Four electrons on a sphere around a monopole

Four electrons move on a continuous sphere of radius R = 0.2 bohr, pierced evenly by two flux quanta (all Landau levels, no Zeeman term). In units of R and ħ²/mR², and with kinetic momenta π, H = Σ½πᵢ² + ΣV over six pairs, with V = 0.2/r along the chord r. E is the lowest level with S = 1, L = 1.

Bounds are rounded outwards (lower ones down, upper ones up); a tiny safety margin can shift even round values. Gaps come from the printed numbers.

Shells l = 1, 2, 3, 4, … have energies 0.5, 2.5, 5.5, 9.5, … This symmetry first occurs in the configuration (1)⁴, and has 1, 2, 6, 1, 4, 8, 2, … multiplets at kinetic energies 2, 4, 6, 7, 8, 9, 10, … So r ≤ 2 gives E ≥ 2 + 6 × 0.1 = 2.6.

In Legendre polynomials 1/r = ΣPₖ and r = 4/3 − (4/5)P₁ − (4/21)P₂ − (4/45)P₃ − … By exchange symmetry and angular momentum J, that state and the first of some other symmetries have these numbers of pairs.
pair | J | ⟨1/r⟩ = ⟨P₀⟩ + ⟨P₁⟩ + … | ⟨r⟩ | S = 1, L = 1 | S = 0, L = 0 | S = 0, L = 2 | S = 2, L = 2
(1)², antisymmetric | 1 | 1 − 1/4 − 1/20 = 7/10 | 54/35 | 4 | 3 | 3 | 3
(1)², symmetric | 0 | 1 − 1/2 + 1/10 = 3/5 | 12/7 | 1/3 | 4/3 | 1/3 | 0
(1)², symmetric | 2 | 1 + 1/4 + 1/100 = 63/50 | 198/175 | 5/3 | 5/3 | 8/3 | 0
(1)(2), antisymmetric | 1 | 1 − 3/10 + 1/10 − 3/35 = 5/7 | 164/105 | 0 | 0 | 0 | 3/5
(1)(2), antisymmetric | 2 | 1 + 1/15 − 1/5 − 1/35 = 88/105 | 416/315 | 0 | 0 | 0 | 1
(1)(2), antisymmetric | 3 | 1 − 2/15 − 4/35 − 1/245 = 110/147 | 3224/2205 | 0 | 0 | 0 | 7/5
For S = 1, L = 1, first order is 2 + 0.2 × (2.8000 + 0.2000 + 2.1000), so E ≤ 3.021. Bazley's V ≥ Π(ΠV⁻¹Π)⁻¹Π, with Π projecting on this configuration, puts 1/⟨r⟩ for ⟨1/r⟩, giving 2 + 0.2 × (2.5926 + 0.1944 + 1.4731) ≈ 2.852. The untouched levels start at 4, so E ≥ 2.852.

Projecting V + c on all products under a kinetic cut leaves the others above cut − 6c. For example 1/(V + 2.9) ≈ 0.324 − 0.0177P₁ − 0.0155P₂ − 0.0138P₃ − … Against Rayleigh–Ritz there, relative to the Coulomb shift 1.01:
cut | multiplets | c | lower | upper | gap | time
6 | 3 | 0.4 | 2.945 | 3.015 | 6.9% | 30 ms
8 | 10 | 0.8 | 2.970 | 3.010 | 4.0% | 70 ms
11 | 24 | 1.3 | 2.980 | 3.009 | 2.9% | 0.10 s
16 | 72 | 2.1 | 2.986 | 3.008 | 2.2% | 0.39 s
21 | 159 | 2.9 | 2.991 | 3.007 | 1.6% | 2.2 s
At the last cut c = 0 would give 2.969. Altogether 2.991 ≤ E ≤ 3.007. In the trial state's main configurations, the projected (and trial) state has weight 0.997 (0.996) in (1)⁴, 0.002 (0.003) in (1)³(2) and 0.001 (0.001) in (1)²(2)², and its pairs average P₁ ≈ −0.138 (−0.139), P₂ ≈ −0.031 (−0.032) and P₃ ≈ −0.001 (−0.002).

The same method encloses those other symmetries' lowest levels.
symmetry | first in | first order | lowest level | against E
S = 0, L = 0 | (1)⁴ | 2 + 0.2 × (2.1000 + 0.8000 + 2.1000) ≈ 3.000 | [2.969, 2.986] | 0.005 to 0.038 below
S = 0, L = 2 | (1)⁴ | 2 + 0.2 × (2.1000 + 0.2000 + 3.3600) ≈ 3.132 | [3.085, 3.111] | 0.078 to 0.120 above
S = 2, L = 2 | (1)³(2) | 4 + 0.2 × (2.1000 + 0.4286 + 0.8381 + 1.0476) ≈ 4.883 | [4.87991, 4.88062] | 1.87291 to 1.88962 above